A two-dimensional donor with Rashba coupling, in a Zeeman field

In effective atomic units, H = ½p² + 1.5(σ_xp_y − σ_yp_x) − ½σ_z − 1/r, with Pauli matrices σ. Enclose E, the second level with J_z = L_z + σ_z/2 = 1/2, in the 2D continuum.

Bounds, including intermediate ones, are rounded outwards (lower ones down, upper ones up), and each ε up to which W ≥ 0 is proved is rounded down. Gaps and percentages come from the printed numbers.

Without the attraction, H₀ has the lowest band ½p² − √((1.5p_y)² + (1.5p_x)² + 0.5²). At its minimum the spin makes an angle with the field whose cosine is 2/9, and the energy is E₀ = −1.5²/2 − 0.5²/4.5 = −85/72.

Giving 0.155p² to the attraction puts its second level in this sector, n = 3/2, at −(2/9)/0.31. Then the band of H₀ − 0.155p² starts at −1.5²/1.38 − 0.69·0.5²/4.5 ≥ −1.6688. Together, E ≥ −2.3857.

To prove E ≥ ε, show that H − ε has at most one negative eigenvalue. For a share t of the kinetic energy, write H − ε = [t(p² + λ²)/2 − 1/r] + W. The bracket is diagonal in the Sturmians, which are Coulomb functions with the common exponent λ and ⟨1/r⟩ = 1. Its entries are tλn − 1, with n = radial nodes + |m| + ½, so only the first few are negative. If W ≥ 0, then W ≥ WP(PWP)⁻¹PW for any projector P (Aronszajn), and with P on a few Sturmians that leaves a finite matrix.

Now P takes all Sturmians with n ≤ N. The upper bound is Rayleigh–Ritz's in the same shells, with its own λ, and both are checked in interval arithmetic.
N | functions | λ | t | lower | upper | gap/binding | seconds, given λ
3/2 | 3 | 1.6 | 0.3 | −2.08 | −0.72 | 3.2 | 0.009
5/2 | 5 | 1.9 | 0.2 | −1.84 | −1.31 | 1.3 | 0.009
9/2 | 9 | 1.9 | 0.155 | −1.662 | −1.548 | 0.27 | 0.01
13/2 | 13 | 1.9 | 0.14 | −1.614 | −1.5922 | 0.052 | 0.009
19/2 | 19 | 1.9 | 0.138 | −1.60228 | −1.60102 | 0.0030 | 0.01
27/2 | 27 | 1.9 | 0.137 | −1.6017048 | −1.601683 | 5.2e-5 | 0.01
39/2 | 39 | 1.9 | 0.137 | −1.601695550 | −1.601695514 | 8.5e-8 | 0.01
The binding energy obeys 0.421139958 ≤ E₀ − E ≤ 0.421139995, and relative gaps use its lower end. The earlier lower bound falls short of the best upper one by 186% (shared kinetic energy).

At N = 27/2 and λ = 1.9, a small t leaves more Sturmians with tλn < 1, and a large t makes W ≥ 0 fail sooner:
t | 1/(tλ) | W ≥ 0 is proved up to ε = | lower
0.01 | 52.6 | −1.2095 | none found
0.03 | 17.5 | −1.2679 | none found
0.08 | 6.58 | −1.4184 | −1.601748
0.137 | 3.84 | −1.5989 | −1.6017048
0.27 | 1.95 | −2.0691 | −2.070

The best Ritz function's moments (uncertified) are ⟨1/r⟩ ≈ 0.736, ⟨r⟩ ≈ 1.83, ⟨σ_xp_y − σ_yp_x⟩ ≈ −1.43 and ⟨σ_z⟩ ≈ 0.316. The weights of abs(m) = 0 and 1 are 0.6582 and 0.3418.

Other levels, bounded the same way:
sector | level | lower | upper | level − E ≥ | ≤
J_z = −1/2 | 1 | −3.64128 | −3.64127 | −2.03959 | −2.03957
J_z = 3/2 | 1 | −1.97845 | −1.97843 | −0.37676 | −0.37673
J_z = −3/2 | 1 | −1.89979 | −1.89978 | −0.29810 | −0.29808
J_z = 1/2 | 1 | −4.08009 | −4.07993 | −2.47840 | −2.47823

Varying the Zeeman field:
Zeeman field | E₀ | binding at least | at most
0 | −1.125 | 0.38684 | 0.38685
0.25 | −41/36 | 0.40070 | 0.40071
0.5 | −85/72 | 0.42113 | 0.42114
1 | −97/72 | 0.47615 | 0.47616
2 | −145/72 | 0.52918 | 0.52919